The best shape of cluster for the ionic Hubbard model on the rectangular lattice at n = 1

Spin-½ electrons move on an infinite two-dimensional lattice with sites A and B in each cell. Each cell's bonds, with the far end's cell offset in brackets, are of two types:
  α (chains): A–B, B–A(1,1), with t = 1
  β (between chains): B–A(1,0), B–A(0,1), with t = 0.8
Each site has four bonds.

  H = −Σ_bonds t T_ij + Σ_sites [(U/2) q_i² + ε q_i],

with T_ij = Σ_σ (c†_iσ c_jσ + h.c.) and q_i = n_i − 1. Here U = 6; ε = −3 on A; ε = 3 on B. There is n = 1 electron per site, and e is the ground-state energy per site.

Which of these clusters of six sites gives the highest lower bound on e? Sites are named by position, so B10 is site B of cell (1,0).
  (a) B01 A02 B02 B10 A11 A20
  (b) A01 B01 B10 A11 A12 A20
  (c) B00 A01 A10 A11 B11 A12
  (d) A00 B00 A01 A10 A11 B11
  (e) B00 B01 A11 B11 A22 B22
  (f) B00 A01 B01 A11 B11 A21
  (g) A00 B00 A01 B01 A11 A12
  (h) B00 A01 B01 A10 B10 A11
  (i) B00 A01 B01 A11 B11 A12

Bounds are rounded outwards (lower ones down, upper ones up). Gaps come from the printed numbers.

Averaging a ground state over the lattice's symmetries keeps its energy and gives equivalent terms equal means. So if a cluster operator h has the same total coefficient, for each type of term, as one cell of H − μ Σ q_i, then 2e = ⟨h⟩, which is at least the lowest level λ of h over all sectors of particle number and Sᶻ. Each bound has its own best μ, and a cluster's means refer to a mixture of the lowest states of h with the right density. A cell has two α bonds and two β bonds, so with the sites numbered as listed, equal weights are:
cluster | bonds | shape | weight of a bond (α, β) | of a site (A, B)
(a) | α 23, β 12 15 45 46 | path | 2, 1/2 | 1/3, 1/3
(b) | α 12 25, β 24 34 36 | tree | 1, 2/3 | 1/4, 1/2
(c) | α 14 45, β 12 13 56 | tree | 1, 2/3 | 1/4, 1/2
(d) | α 12 25 56, β 23 24 | tree | 2/3, 1 | 1/4, 1/2
(e) | α 13 34 45 56, β 23 | tree | 1/2, 2 | 1/2, 1/4
(f) | α 14 23 45, β 12 34 56 | 4-ring, two dangling sites | 2/3, 2/3 | 1/3, 1/3
(g) | α 12 25 34 46, β 23 45 | 4-ring, two dangling sites | 1/2, 1 | 1/4, 1/2
(h) | α 16 23 45, β 12 14 36 56 | two 4-rings | 2/3, 1/2 | 1/3, 1/3
(i) | α 14 23 36 45, β 12 34 56 | two 4-rings | 1/2, 2/3 | 1/3, 1/3

Upper bounds come from trial states. Uncorrelated sites, filled at random so as to minimize just the on-site terms, have energy 0. A Hartree–Fock state with no appreciable local spins and about equal densities on equivalent sites gives e ≤ −1.0634. Separate strips holding 7/8 of the bonds, in matrix-product states of bond dimension 120, give e ≤ −1.0866. A gap is the distance from a lower bound to −1.0866, relative to the energy 1.0866 gained over the uncorrelated sites.

Each bound is at its best μ. N lists the particle numbers in one optimal mixture, with uncertified probabilities.
cluster | equal weights | optimized weights | gap | N | seconds
(a) | −2.4163 | −2.0138 | 85% | 5 (0.046), 6 (0.907), 7 (0.047) | 0.8
(b) | −1.7695 | −1.6210 | 49% | 6 (0.13), 7 (0.87) | 0.4
(c) | −1.7496 | −1.6750 | 54% | 6 (0.10), 7 (0.90) | 0.4
(d) | −1.6534 | −1.3972 | 29% | 6 (0.175), 7 (0.790), 8 (0.035) | 0.6
(e) | −1.9783 | −1.6623 | 53% | 5 (0.835), 6 (0.164), others (0.001) | 2
(f) | −1.6921 | −1.4968 | 38% | 5 (0.02), 6 (0.96), 7 (0.02) | 0.8
(g) | −1.5540 | −1.4665 | 35% | 7 (0.93), 8 (0.07) | 0.2
(h) | −1.6414 | −1.6234 | 49% | 6 | 0.2
(i) | −1.5476 | −1.4767 | 36% | 6 | 0.2

Cluster (d) is best after optimization, while with equal weights (i) is best. More bonds do not settle it: (h) has 7, against 5 in (d). Reweighting helps (a) most, by 0.4025.

The weights of (a), at μ = 0.76, round to
  h = −2 T_23 − 1.51 T_12 − 0.06 T_15 − 0.03 T_45 + 2.98 q_2² + 0.02 q_5² + 0.93 q_1² + 2.05 q_3² + 0.02 q_4² − 3.71 q_2 − 0.05 q_5 + 0.77 q_1 + 1.45 q_3 + 0.02 q_4.
With 0, 1, 2, … electrons the lowest levels are about 7.52, −0.05, −3.84, −3.95, −4.029, −4.029, −4.029, −4.027, −3.997, −3.94, −2.80, 0.05, 4.48. The proved minimum gives e ≥ −4.0286/2 = −2.0143. A separate certificate, not shown, has less rounded coefficients, and its own minimum over all particle numbers gives −2.0138.

The weights of (g), at μ = −0.67, round to
  h = −0.55(T_12 + T_46)/2 − 1.45(T_25 + T_34)/2 − 1.6(T_23 + T_45)/2 + 0.02(q_1² + q_6²)/2 + 2.98(q_3² + q_5²)/2 + 3(q_2² + q_4²)/2 − 0.02(q_1 + q_6)/2 − 2.31(q_3 + q_5)/2 + 3.67(q_2 + q_4)/2.
The levels are about 4.66, 1.37, −1.51, −2.66, −2.82, −2.899, −2.930, −2.933, −2.932, −2.07, −0.23, 3.35, 7.34. The proved minimum gives e ≥ −2.9332/2 = −1.4666. A separate certificate with less rounded coefficients gives −1.4665.

For (d), at μ = −0.37, h is the sum over rows of the coefficient times the average of the operators.
operators | equal share | mean at equal shares (uncertified) | optimized coefficient, rounded
T_ij on α bonds, total −2:
  T_12 | 1/3 | 0.74 | −0.99
  T_25 | 1/3 | 0.60 | −1
  T_56 | 1/3 | 1.54 | −0.01
q_i² on A, total 3:
  q_1² | 1/4 | 0.17 | 0.97
  q_3², q_4² | 1/2 | 0.61 | 0.99
  q_5² | 1/4 | 0.51 | 1.04
q_i² on B, total 3:
  q_2² | 1/2 | 0.48 | 3.01
  q_6² | 1/2 | 0.53 | −0.01
q_i on A, total −2.63:
  q_1 | 1/4 | 0.12 | −0.85
  q_3, q_4 | 1/2 | 0.59 | −0.89
  q_5 | 1/4 | 0.46 | −0.89
q_i on B, total 3.37:
  q_2 | 1/2 | −0.37 | 3.37
  q_6 | 1/2 | −0.50 | 0
The terms that leave no choice add −1.6(T_23 + T_24)/2.
The levels are about 5.26, 2.54, 0.25, −1.13, −2.07, −2.791, −2.799, −2.794, −2.800, −2.795, −2.769, −0.12, 6.74. The proved minimum gives e ≥ −2.8002/2 = −1.4001. A separate certificate with less rounded coefficients gives −1.3972. Equal weights let ⟨T_56⟩ exceed ⟨T_25⟩ by 0.94, and the optimum brings both to about 0.93. Site 6 ends up nearly unused.

The gap 0.3106 of (d) splits among the terms of H by the difference of their uncertified means:
term | coefficient per site | mean in the bound | in the best trial state | part of the gap
T_ij on α bonds | −1 | 0.927 | 0.839 | 0.088
T_ij on β bonds | −0.8 | 0.769 | 0.406 | 0.290
q_i² on A | 1.5 | 0.463 | 0.606 | 0.215
q_i² on B | 1.5 | 0.494 | 0.606 | 0.168
q_i on A | −1.5 | 0.430 | 0.580 | −0.225
q_i on B | 1.5 | −0.430 | −0.580 | −0.225

Two shapes can share H, each adding its own λ. Pairing (d) with (a), (b), (c), (e), (f), (g), (h) or (i) gains nothing at this precision.

Result: −1.3972 ≤ e ≤ −1.0866, a gap of 29%. The lower bound comes from the separate certificate for cluster (d). The best mean-field energy found, −1.0634, is too high by 0.0232 to 0.3338.

With U set to zero, the optimized bounds become (a) −3.9446, (b) −3.6714, (c) −3.7243, (d) −3.5043, (e) −3.6824, (f) −3.6653, (g) −3.6535, (h) −3.7447 and (i) −3.6555, so the lead is unchanged.